Closed-walk bounds for the Γ-matrix Kitaev model on the triangle-decorated hyperhoneycomb lattice, K = (1, 1, 1, 1)

Eight-level systems, each with seven anticommuting Hermitian matrices Γ that square to 1, sit on the infinite hyperhoneycomb lattice with an extra site joined to both ends of every bond. Its 3D cell has ten sites (A1 to A4, B1, B2, C1 to C4), and A4(0,0,1) is A4 shifted by (0,0,1) cells. Each cell's 18 bonds form four symmetry classes:
class 1, K₁ = 1: A1–A4(0,0,1), A2–A3 (original bonds, making dimers)
class 2, K₂ = 1: A1–B1, A2–B2, A3–B2, A4–B1(0,0,−1) (making three-site paths)
class 3, K₃ = 1: A1–A2, A1–A2(0,1,0), A3–A4, A3–A4(1,0,0) (original bonds, making chains)
class 4, K₄ = 1: A1–C1, A1–C2, A2–C1, A2–C2(0,−1,0), A3–C3(1,0,0), A3–C4, A4–C3, A4–C4 (making chains)
A site uses a different Γ for each of its bonds in H = Σ K ΓᵢΓⱼ. Bound the ground-state energy per site, e, without assuming a flux sector.

Bounds are rounded outwards (lower ones down, upper ones up). Gaps come from the printed bounds.

Kitaev's mapping turns H into free Majorana fermions with conserved bond signs uᵢⱼ = −uⱼᵢ = ±1. For the best signs, e = −⟨|ε|⟩/2, averaged over the eigenvalues ε of Mᵢⱼ = iKuᵢⱼ. Row sums show |ε| ≤ 6. The moments μₙ = ⟨εⁿ⟩ count closed walks, and odd loops cancel against their reverses. Let w₁ be the mean product of iu around these loops, from −1 (π flux) to 1:
w₁: A1–A2–A3–A4(1,0,0)–A3(1,0,0)–A2(1,0,0)–A1(1,0,0)–A4(1,0,1)–A3(0,0,1)–A4(0,0,1), four decagons a cell
With ΣK² = 6 at A1, 2 at B1 and 2 at C1,
  μ₂ = 18/5
  μ₄ = 30
  μ₆ = 1506/5
  μ₈ = 16422/5
  μ₁₀ = 187698/5 + 8w₁
  μ₁₂ = 2212278/5 + 480w₁ + (2184/5)v
where −1 ≤ v ≤ 1 averages the 182 further loops a cell that 12 steps can trace.

Per cell, M maps the amplitudes of six B and C sites onto only four A sites, so 1/5 of the modes are zero in every sector. Leaving those out makes μ₀ = 4/5. Cauchy–Schwarz gives e ≥ −√(μ₀μ₂)/2 ≥ −0.8486. An even polynomial that touches t = |ε| from above at 3/2 and 3 uses more:
  8019 + 6075t² − 432t⁴ + 16t⁶ − 13122t = (2t − 3)²(t − 3)²(99 + 36t + 4t²) ≥ 0.
Averaging gives 13122⟨|ε|⟩ ≤ 100722/5 for any flux. So e ≥ −16787/21870 > −0.7676.

For a trial sector, take u = 1 along each bond as listed, but −1 on A2–A3, A1–A2, A3–A4(1,0,0), A1(0,0,1)–B1(0,0,1), A1(0,0,1)–C2(0,0,1) and A2(0,0,1)–C2(0,−1,1), repeated by (1,1,0), (1,0,−1) and (1,−1,0). Then w₁ = −1, and this sector has μ₄ = 30 and μ₆ = 1506/5. Hölder's inequality gives e ≤ −√(μ₂³/μ₄)/2 ≤ −0.6235, and polynomials under |ε| of degree 8, 12 and 32 give −0.6932, −0.7168 and −0.7388. An uncertified band sum is −0.7414.

Any even polynomial above |ε| on [0, 6] bounds e from below once every loop is given its worst flux. A linear program picks one of each degree, and Sturm's theorem checks it. The last two columns describe the uncertified optimum, and unlike the others use that two loops' signs can fix a third's.
degree | loop types | e ≥ | relative gap to −0.7388 | touches at t | w₁
2 | 0 | −0.8486 | 15% | 2.1 | –
4 | 0 | −0.8227 | 11% | 2.0, 6.0 | –
6 | 0 | −0.7639 | 3.4% | 1.3, 3.2 | –
8 | 0 | −0.7610 | 3.0% | 1.2, 3.2, 6.0 | –
10 | 1 | −0.7497 | 1.5% | 0.9, 2.5, 3.5 | 1
12 | 17 | −0.7490 | 1.4% | 0.9, 2.4, 3.5, 6.0 | 1
14 | 92 | −0.7460 | 0.97% | 0.8, 2.1, 3.2, 3.7 | 0.38

The best lower bound is the table's entry for degree 14, from a separate polynomial that isn't printed. So −0.7460 ≤ e ≤ −0.7388. The 0.0072 between the bounds is too wide for this energy argument to fix the sign of w₁.